Ground-state bootstrap of a soft mode with two components

On the whole of ℝ², with ħ = 1, H = ½(p_x² + p_y²) + V and
  V = 3(x² + y²) + 0.25(x² + y²)² + 0.5x²y² + 0.5(x² + y²)³ − x.
Bound the ground energy E₀ on both sides.

Bounds, including derived ones, are rounded outwards (lower ones down, upper ones up). Widths, growth factors and percentages come from the printed numbers.

Expanded, V = 0.5x⁶ + 1.5x⁴y² + 1.5x²y⁴ + 0.5y⁶ + 0.25x⁴ + x²y² + 0.25y⁴ + 3x² + 3y² − x. The ground state is invariant under y → −y. The partial derivatives of V are
  V_x = 3x⁵ + 6x³y² + 3xy⁴ + x³ + 2xy² + 6x − 1
  V_y = 3x⁴y + 6x²y³ + 3y⁵ + 2x²y + y³ + 6y
Stationarity, ⟨[H, O]⟩ = 0, gives
  O = xp_x: ⟨p_x²⟩ = 3⟨x⁶⟩ + 6⟨x⁴y²⟩ + 3⟨x²y⁴⟩ + ⟨x⁴⟩ + 2⟨x²y²⟩ + 6⟨x²⟩ − ⟨x⟩
  O = yp_y: ⟨p_y²⟩ = 3⟨x⁴y²⟩ + 6⟨x²y⁴⟩ + 3⟨y⁶⟩ + 2⟨x²y²⟩ + ⟨y⁴⟩ + 6⟨y²⟩
  O = p_x: 3⟨x⁵⟩ + 6⟨x³y²⟩ + 3⟨xy⁴⟩ + ⟨x³⟩ + 2⟨xy²⟩ + 6⟨x⟩ − 1 = 0
So E₀ = ⟨ε⟩, with ε = 2x⁶ + 6x⁴y² + 6x²y⁴ + 2y⁶ + 0.75x⁴ + 3x²y² + 0.75y⁴ + 6x² + 6y² − 1.5x.

Every state has ⟨O†O⟩ ≥ 0, and the ground state also has ⟨O†[H, O]⟩ ≥ 0, as O cannot lower its energy. For O = ∂_x + W, with a polynomial W, these are ⟨P⟩ ≥ 0 and ⟨N⟩ ≥ 0, where
  P = xV_x + W² − W_x, N = ½V_xx − 2WV_x + 0.5|∇W|², and likewise in the other variables.

From below:
  O = ∂_x − 0.36 + 2.6x + 0.04x² + 0.02y² + 0.34x³ + 0.46xy²: P₁ = 3.1156x⁶ + 6.3128x⁴y² + 3.2116x²y⁴ + 0.0272x⁵ + 0.0504x³y² + 0.0184xy⁴ + 2.7696x⁴ + 4.3936x²y² + 0.0004y⁴ − 0.0368x³ − 0.2272xy² + 11.7112x² − 0.4744y² − 2.952x − 2.4704
  O = ∂_y + 2.7y + 0.03xy + 0.38x²y + 0.33y³: P₂ = 3.1444x⁴y² + 6.2508x²y⁴ + 3.1089y⁶ + 0.0228x³y² + 0.0198xy⁴ + 4.0529x²y² + 2.782y⁴ + 0.162xy² − 0.38x² + 12.3y² − 0.03x − 2.7
  ε − 0.506P₁ − 0.491P₂ − 0.002V_x = 0.4235064x⁶ + 1.2618228x⁴y² + 1.3057876x²y⁴ + 0.4735301y⁶ − 0.0197632x⁵ − 0.0486972x³y² − 0.0250322xy⁴ − 0.6514176x⁴ − 1.2131355x²y² − 0.6161644y⁴ + 0.0166208x³ + 0.0314212xy² + 0.2607128x² + 0.2007464y² − 0.003558x + 2.5777224
This equals 2.576 + Σ vᵀGv, where the positive pivots of G's Gaussian elimination show that it is a sum of squares:
  v = (xy², x³, x², x, 1), G = [0.6657876, 0.4959114, −0.0143486, −0.40256775, 0.0067106; 0.4959114, 0.4235064, −0.0098816, −0.33, 0.0017; −0.0143486, −0.0098816, 0.0085824, 0.0066104, −0.00082; −0.40256775, −0.33, 0.0066104, 0.2623528, −0.001779; 0.0067106, 0.0017, −0.00082, −0.001779, 0.0017224], pivots ≈ 0.67, 0.054, 0.0083, 0.0018, 0.0014
  v = (y³, x²y, xy, y), G = [0.4735301, 0.32, −0.0125161, −0.3080822; 0.32, 0.27, −0.01, −0.21; −0.0125161, −0.01, 0.012, 0.009; −0.3080822, −0.21, 0.009, 0.2007464], pivots ≈ 0.47, 0.054, 0.012, 1.9×10⁻⁴
Hence E₀ ≥ 2.576.

From above:
  O = ∂_x + 3x − 0.1y² + 0.1xy²: N₃ = −0.6x⁶y² − 1.2x⁴y⁴ − 0.6x²y⁶ + 0.6x⁵y² + 1.2x³y⁴ + 0.6xy⁶ − 18x⁶ − 36.2x⁴y² − 18.4x²y⁴ + 0.2x³y² + 0.4xy⁴ + 1.5x⁴ − 4.18x²y² + 1.505y⁴ + 1.36xy² − 34.5x² + 1.12y² + 6x + 7.5
  O = ∂_y + 3y + 0.1xy − 0.1x²y: N₄ = 0.6x⁶y² + 1.2x⁴y⁴ + 0.6x²y⁶ − 0.6x⁵y² − 1.2x³y⁴ − 0.6xy⁶ − 17.6x⁴y² − 35.8x²y⁴ − 18y⁶ − 0.4x³y² − 0.2xy⁴ + 1.505x⁴ − 1.78x²y² + 1.5y⁴ − 0.01x³ − 1.22xy² + 0.705x² − 34.495y² + 0.3x + 7.5
  −ε − 0.19N₃ − 0.19N₄ − 0.05V_x = 1.42x⁶ + 4.222x⁴y² + 4.298x²y⁴ + 1.42y⁶ − 0.15x⁵ − 0.262x³y² − 0.188xy⁴ − 1.32095x⁴ − 1.8676x²y² − 1.32095y⁴ − 0.0481x³ − 0.1266xy² + 0.42105x² + 0.34125y² + 0.003x − 2.8
This equals −2.806 + Σ vᵀGv:
  v = (xy², x³, x², x, 1), G = [4.298, 2.111, −0.131, −1.1638, −0.0133; 2.111, 1.42, −0.075, −0.72, −0.003; −0.131, −0.075, 0.11905, −0.02105, −0.0014; −1.1638, −0.72, −0.02105, 0.42385, 0.0015; −0.0133, −0.003, −0.0014, 0.0015, 0.006], pivots ≈ 4.3, 0.38, 0.11, 0.019, 0.0058
  v = (y³, xy, y), G = [1.42, −0.094, −0.660475; −0.094, 0.46, −0.05; −0.660475, −0.05, 0.34125], pivots ≈ 1.4, 0.45, 0.015
Hence E₀ ≤ 2.806.

Give weight 1 to x and y and weight 3 to each momentum. Both conditions, for all O up to a total weight, and stationarity, for products of two such O, form a semidefinite program in the moments. Its least and greatest ⟨H⟩ bound E₀, and its duals are checked exactly. The width between the bounds is relative to the zero-point energy, E₀ − min V ≈ 2.70.

constraints | free moments | lower | upper | width | seconds
⟨V⟩ with position moments only | 15 | −0.0832 | none | — | 0.01
weight 3, without ⟨O†[H, O]⟩ ≥ 0 | 14 | 2.580 | none | — | 0.02
weight 3 (12 operators) | 19 | 2.580 | 2.73 | 0.056 | 0.03
weight 4 (21 operators) | 34 | 2.6067 | 2.6167 | 0.0037 | 0.08
weight 5 (33 operators) | 52 | 2.611868 | 2.61218 | 1.2×10⁻⁴ | 0.4
weight 6 (51 operators) | 70 | 2.6119309 | 2.6119389 | 3.0×10⁻⁶ | 1
weight 7 (75 operators) | 97 | 2.61193341 | 2.61193343 | 7.4×10⁻⁹ | 3

Trial states give E₀ ≤ 2.6154 (Hartree product) and E₀ ≤ 2.61193342 (44 oscillator states a variable). The bootstrap's upper bound passes the first at weight 5.

With constraints left out at weight 4, each bound's distance from the opposite end of the best interval, [2.61193341, 2.61193342], grows by the factor in brackets:

restriction | lower | upper
momenta appear in no product | 2.583 (×5.5) | 2.73 (×25)
no O above weight 3 mixes variables | 2.583 (×5.5) | 2.694 (×17)
⟨O†[H, O]⟩ ≥ 0 only to weight 3, stationarity kept | 2.588 (×4.6) | 2.6169 (×1.0)
⟨O†O⟩ only to weight 3 | 2.580 (×6.1) | 2.73 (×25)
no O of weight 4 acts on x | 2.581 (×5.9) | 2.73 (×25)

The same constraints bound other means. The further columns are uncertified.

mean of | certified at weight 4 | a loose optimum at weight 3, without ⟨O†[H, O]⟩ ≥ 0 | Hartree product state
x | [0.1148, 0.1168] | 0.12 | 0.11
x² | [0.1810, 0.1832] | 0.19 | 0.18
y² | [0.1687, 0.1707] | 0.17 | 0.17
x²y² | [0.0286, 0.0307] | 0.032 | 0.031
x⁴ | [0.0936, 0.0985] | 0.10 | 0.093
p_x² | [1.4845, 1.4945] | 1.46 | 1.49

The covariance of x² and y² is in [−0.0027, 0.0002], which leaves its sign open. A Gaussian with variances 0.17 and 0.17, centred at (0.11, 0), gives E₀ ≤ 2.6251, above the best upper bound by 0.49% of the zero-point energy. The harmonic approximation min V + ½Σω, with min V ≈ −0.083 and ω ≈ 2.46, 2.47, gives 2.382, which is provably too low.